Ising model on the stretched diamond lattice, with J₁, J₂ and J₃

The infinite stretched diamond lattice has sites (0,0,0), (1,1,1), repeated with periods (2,2,0), (2,−2,0) and (2,0,2), with metric R² = x² + y² + 3z². Each site has a spin σ = ±1, and H = Σ J σᵢσⱼ, counting each pair once, with couplings labelled by symmetry class.

class | R² | example | pairs per site
1 | 5 | (0,0,0) to (1,1,1) | 2
2 | 8 | (0,0,0) to (2,2,0) | 2
3 | 13 | (0,0,0) to (−3,1,1) | 4

Bound the ground-state energy per site, E₀, for (J₁, J₂, J₃) = (3, 1, −1), (−4, 3, 2) and (3, 3, 1).

With spatial averages C = ⟨σᵢσⱼ⟩, the energy per site is E = 2J₁C₁ + 2J₂C₂ + 4J₃C₃. An inequality that holds in every state of a small cluster can be averaged over all the cluster's symmetry images. That makes it a linear constraint on these moments in any configuration, periodic or not. Below, a, b, c, … are the values on a cluster's sites, in order, and brackets give the classes of their pairs. Each step adds a constraint that the last optimum violates, and minimizes E again. The steps were picked from a wider search, with the final certificate known.

For (3, 1, −1), E = 6C₁ + 2C₂ − 4C₃. Term by term, E ≥ −12 at the moments (C₁, C₂, C₃) = (−1, −1, 1).
On the triangle a (0,0,0), b (2,2,0), c (3,−1,1) [ab in class 2; ac, bc in 3], ⟨(a+b−c)²⟩ = 3 + 2C₂ − 4C₃ ≥ 1, as the sum is odd, so L₁ = 1 + C₂ − 2C₃ ≥ 0. It was −2 at the last optimum; now linear programming gives E ≥ −8 at (−1, −1, 0).
On the triangle a (0,0,0), b (2,2,0), c (1,1,1) [ac, bc in 1; ab in 2], (a+b+c)² ≥ 1 gives L₂ = 1 + 2C₁ + C₂ ≥ 0. It was −2, but (−1, 1, 1) still reaches −8.
On (0,0,0), (−2,2,0), (1,1,1) [ac in 1; ab in 2; bc in 3], (a−b+c)² ≥ 1 gives L₃ = 1 + C₁ − C₂ − C₃ ≥ 0. It was −2; now E ≥ −5 at (−1/2, 0, 1/2).
The certificate is E + 5 = (5/4)L₁ + (9/4)L₂ + (3/2)L₃, in which no term is negative. From above, a search of periodic cells suggests σ = −1 only where x + y − z ≡ 0, 5 mod 8 (4-site cell). Per cell 6 of 8, 4 of 8 and 4 of 16 pairs are antiparallel, which matches the optimum, so E₀ = −5.
Relative to the ordering energy (a uniformly random configuration’s energy minus this one’s), 5, the gap went 140%, 60%, 60%, 0, and dropping one constraint reopens it to 33% (L₁), 60% (L₂) or 60% (L₃). For general couplings the multipliers are (2J₂ − J₁ − 6J₃)/4 on L₁, (3J₁ + 2J₂ + 2J₃)/4 on L₂ and (J₁ − 2J₂ − 2J₃)/2 on L₃. Varying J₂ alone, the proof holds for −3/2 ≤ J₂ ≤ 5/2. Below −3/2 the structure is beaten by σ = −1 only where x ≡ 1 mod 2 (2-site cell), with moments (−1, 1, −1). Above 5/2 it is beaten by σ = −1 only where y ≡ 0, 3 mod 4 (4-site cell), with moments (0, −1, 0).

For (−4, 3, 2), E = −8C₁ + 6C₂ + 8C₃. With L₁ to L₃, E ≥ −22 at (1, −1, −1).
On the sites of L₂, (a+b−c)² ≥ 1 gives L₄ = 1 − 2C₁ + C₂ ≥ 0. It was −2; now E ≥ −14 at (0, −1, −1).
On the sites of L₁, (a+b+c)² ≥ 1 gives L₅ = 1 + C₂ + 2C₃ ≥ 0. It was −2; now E ≥ −10 at (1, 1, −1).
On the sites of L₃, (b+c−a)² ≥ 1 gives L₆ = 1 − C₁ − C₂ + C₃ ≥ 0. It was −2; now E ≥ −8 at (1/2, 0, −1/2).
The certificate is E + 8 = (7/2)L₄ + (7/2)L₅ + L₆. Take σ = −1 only where x + y − z ≡ 0, 1 mod 8 (4-site cell). Per cell 2 of 8, 4 of 8 and 12 of 16 pairs are antiparallel, which matches the optimum, so E₀ = −8.
Relative to the ordering energy, 8, the gap went 175%, 75%, 25%, 0, and dropping one constraint reopens it to 75% (L₄), 75% (L₅) or 25% (L₆). As C₃ = −1/2 − (1/8)L₄ + (3/8)L₅ + (1/4)L₆, any configuration within ε of E₀ has −1/2 − (1/28)ε ≤ C₃ ≤ −1/2 + (1/4)ε.

For (3, 3, 1), E = 6C₁ + 6C₂ + 4C₃. With L₁ to L₆, E ≥ −6 at (0, −1, 0).
The certificate is E + 6 = 3L₂ + 2L₅ + (1 + C₂). Take σ = −1 only where y ≡ 0, 3 mod 4 (4-site cell). Per cell 4 of 8, 8 of 8 and 8 of 16 pairs are antiparallel, which matches the optimum, so E₀ = −6.
Relative to the ordering energy, 6, dropping one constraint reopens the gap to 100% (L₂) or 67% (L₅). For general couplings the multipliers are J₁ on L₂, 2J₃ on L₅ and 2J₂ − J₁ − 2J₃ on (1 + C₂). Varying J₃ alone, the proof holds for 0 ≤ J₃ ≤ 3/2. Above 3/2 the structure is beaten by σ = −1 only where x ≡ 1 mod 2 (2-site cell), with moments (−1, 1, −1).

The searches whose results were kept took 0.5 s.